Seven impenetrable particles of unequal masses

Point particles of masses 1, 6, 2, 1, 2, 2 and 4 keep that order in a hard box of length 1. H = −Σ(1/mᵢ)∂ᵢ², and ψ vanishes at every contact, so this is a billiard in a 7-simplex. Bound its ground energy E, in units of π².

Bounds are rounded outwards (lower ones down, upper ones up). Percentages come from the printed bounds.

Equal masses m are free fermions with E = 140/m, and adding mass lowers E, so 70/3 ≤ E ≤ 140.

Let s₀, …, s₇ be the gaps. Their product φ is positive, and its local energy Hφ/φ, whose minimum is a lower bound (Barta), is 2/(s₀s₁) + 1/(3s₁s₂) + 1/(s₂s₃) + 2/(s₃s₄) + 1/(s₄s₅) + 1/(s₅s₆) + 1/(2s₆s₇). Apply AM–GM with the weights (8, 2, 5, 6, 4, 4, 4)/33. The resulting monomial is least at s = (8, 10, 7, 11, 10, 8, 8, 4)/66, so π²E ≥ 8×33³/(4⁴·6⁶·7⁷·8⁴⁰·10²⁵·11¹¹·12²·16⁴)^(1/33), or E ≥ 45.69.

Dropping the kinetic energy of every (k + 1)-th particle turns it into a wall that may stand anywhere. A block between walls costs e/length², and by Hölder the blocks together cost at least (Σ∛e)³. Unequal blocks are triangles and tetrahedra, certified by finite elements. Their e and all cube roots are rounded down.

k | frozen particles | blocks' masses and e | cost
1 | 1, 3, 5, 7 | (6) 1/6; (1) 1; (2) 1/2 | (0.550 + 1 + 0.793)³ ≥ 12.86
1 | 2, 4, 6 | (1) 1; (2) 1/2; (2) 1/2; (4) 1/4 | (1 + 0.793 + 0.793 + 0.629)³ ≥ 33.23
2 | 1, 4, 7 | (6, 2) 1.555; (2, 2) 5/2 | (1.158 + 1.357)³ ≥ 15.90
2 | 2, 5 | (1) 1; (2, 1) 3.643; (2, 4) 1.821 | (1 + 1.538 + 1.221)³ ≥ 53.11
2 | 3, 6 | (1, 6) 2.475; (1, 2) 3.643; (4) 1/4 | (1.352 + 1.538 + 0.629)³ ≥ 43.57
3 | 1, 5 | (6, 2, 1) 6.832; (2, 4) 1.821 | (1.897 + 1.221)³ ≥ 30.31
3 | 2, 6 | (1) 1; (2, 1, 2) 8.892; (4) 1/4 | (1 + 2.071 + 0.629)³ ≥ 50.65
3 | 3, 7 | (1, 6) 2.475; (1, 2, 2) 9.163 | (1.352 + 2.092)³ ≥ 40.84
3 | 4 | (1, 6, 2) 7.398; (2, 2, 4) 5.629 | (1.948 + 1.778)³ ≥ 51.72

Each particle moves in k of its k + 1 rows, so E ≥ 12.86 + 33.23 ≥ 46.09, E ≥ (15.90 + 53.11 + 43.57)/2 ≥ 56.29 and E ≥ (30.31 + 50.65 + 40.84 + 51.72)/3 ≥ 57.84. From above, try Πsᵃ, with a power a for each gap.

gap | adjacent Σ1/m | a | Σ(1/m)/(2a − 1) | mean s
s₀ | 1 | 3/2 | 1/2 | 4/31 = 0.129
s₁ | 1 + 1/6 = 7/6 | 3/2 | 7/12 | 4/31 = 0.129
s₂ | 1/6 + 1/2 = 2/3 | 5/4 | 4/9 | 3.5/31 = 0.113
s₃ | 1/2 + 1 = 3/2 | 7/4 | 3/5 | 4.5/31 = 0.145
s₄ | 1 + 1/2 = 3/2 | 7/4 | 3/5 | 4.5/31 = 0.145
s₅ | 1/2 + 1/2 = 1 | 3/2 | 1/2 | 4/31 = 0.129
s₆ | 1/2 + 1/4 = 3/4 | 5/4 | 1/2 | 3.5/31 = 0.113
s₇ | 1/4 | 1 | 1/4 | 3/31 = 0.097

With Σ(2a + 1) = 31 and the fourth column's sum, Dirichlet's integral gives π²E ≤ 30×29×(179/45)/4. A polynomial factor improves on it:

degree | terms | E ≤ | excess over 57.84 | time
0 | 1 | 87.66 | 52% | 9 ms
1 | 8 | 86.90 | 50% | 9 ms
2 | 36 | 79.70 | 38% | 10 ms
3 | 120 | 77.96 | 35% | 30 ms

So 57.84 ≤ E ≤ 77.96, where the lower bound is that of k = 3. The last trial state has the mean gaps (0.125, 0.132, 0.114, 0.149, 0.149, 0.130, 0.117, 0.084).